A particle in a convex octagon

The vertices are A(0, 0), B(3, 0), C(7, 2), D(8, 3), E(7, 4), F(4, 6), G(2, 5) and H(0, 1). Bound the lowest eigenvalue λ of the continuum −∇² with hard walls.

Bounds are rounded outwards (lower ones down, upper ones up), and mean energies are rounded up. Gaps and errors come from the printed bounds.

Each side has a linear function d that vanishes on it, and a point's distance from it is d/|∇d|.

side | function | length | value at (4, 3) | length/distance
AB | d₁ = y | 3 | 3 | 1
BC | d₂ = 2y + 3 − x | 2√5 | 5 | 2
CD | d₃ = y + 5 − x | √2 | 4 | 1/2
DE | d₄ = 11 − x − y | √2 | 4 | 1/2
EF | d₅ = 26 − 2x − 3y | √13 | 9 | 13/9
FG | d₆ = x + 8 − 2y | √5 | 6 | 5/6
GH | d₇ = 2x + 1 − y | 2√5 | 6 | 5/3
HA | d₈ = x | 1 | 4 | 1/4

The area is S = 29, the perimeter P = 21.614, and the last column adds up to Q = 8.1944. As 8d₂ + 3d₅ + 7d₇ = 109, the inradius is R ≤ 109/(8√5 + 3√13 + 7√5) ≤ 2.458. With j = 2.4048255… the first zero of J₀, the classical inequalities for convex regions give:

name | inequality | bound
Hersch | λ ≥ (π/2R)² | 0.4083
Makai | λ ≥ (πP/4S)² | 0.3426
Faber–Krahn | λ ≥ πj²/S | 0.6264
Pólya–Szegő | λ ≤ j²Q/2S | 0.8171
Pólya | λ ≤ (πP/2S)² | 1.371

Next, |∇ψ|² = (3/16)(∂xψ − 2∂yψ)² + (1/4)(∂xψ)² + (1/16)(3∂xψ + 2∂yψ)². The longest chords in these directions are (11/5)×(1, −2) (between G and (21/5, 3/5)), 7×(1, 0) (between D and (1, 3)) and (13/6)×(3, 2) (between A and (13/2, 13/3)). On a chord t×v, the squared derivative along v costs at least π²/t², so λ ≥ π²(75/1936 + 1/196 + 9/676) ≥ 0.5641.

Barta's bound is the infimum of −∇²φ/φ for a positive φ. With φ = d₁^0.8 d₂^0.2 d₃^0.8 d₄^0.3 d₅^0.6 d₆^0.7 d₇^0.4 d₈^0.6 that ratio is

0.16/d₁² + 0.8/d₂² + 0.32/d₃² + 0.42/d₄² + 3.12/d₅² + 1.05/d₆² + 1.2/d₇² + 0.24/d₈² − 0.64/(d₁d₂) − 1.28/(d₁d₃) + 0.48/(d₁d₄) + 2.88/(d₁d₅) + 2.24/(d₁d₆) + 0.64/(d₁d₇) − 0.96/(d₂d₃) + 0.12/(d₂d₄) + 0.96/(d₂d₅) + 1.4/(d₂d₆) + 0.64/(d₂d₇) + 0.24/(d₂d₈) + 0.96/(d₃d₅) + 3.36/(d₃d₆) + 1.92/(d₃d₇) + 0.96/(d₃d₈) − 1.8/(d₄d₅) − 0.42/(d₄d₆) + 0.24/(d₄d₇) + 0.36/(d₄d₈) − 3.36/(d₅d₆) + 0.48/(d₅d₇) + 1.44/(d₅d₈) − 2.24/(d₆d₇) − 0.84/(d₆d₈) − 0.96/(d₇d₈).

Exact Bernstein coefficients on 26 triangles show it to be at least 0.543. At (3.6, 2.8), where d = (2.8, 5, 4.2, 4.6, 10.4, 6, 5.4, 3.6), it is 0.5448. This bound is below Faber–Krahn's.

Crouzeix–Raviart elements prove λ₂ ≥ 1.49, so Temple's bound is mean − variance/(1.49 − mean). The trial states are d₁d₂d₃d₄d₅d₆d₇d₈ times a polynomial. The mean energy and variance below belong to the polynomial that is best for Temple, and Rayleigh's upper bound has its own.

degree | terms | mean | variance | Temple | Rayleigh | gap/Rayleigh | time
0 | 1 | 0.8141 | 0.51554 | 0.0513 | 0.8141 | 94% | 9 ms
1 | 3 | 0.8150 | 0.50427 | 0.0679 | 0.8083 | 92% | 10 ms
2 | 6 | 0.7841 | 0.403 | 0.2131 | 0.7538 | 72% | 10 ms
4 | 15 | 0.7766 | 0.2678 | 0.4012 | 0.7387 | 46% | 20 ms
6 | 28 | 0.7675 | 0.19212 | 0.5015 | 0.7343 | 32% | 40 ms
8 | 45 | 0.7597 | 0.152414 | 0.5509 | 0.7327 | 25% | 60 ms

Lehmann–Goerisch with 1041 quintic finite-element functions gives 0.7311963 ≤ λ ≤ 0.7311968. Measured from the latter, Temple's error at degree 8 is about 120 times Rayleigh's. At E, with 168.7°, ψ grows as r^1.07, but these polynomials as r².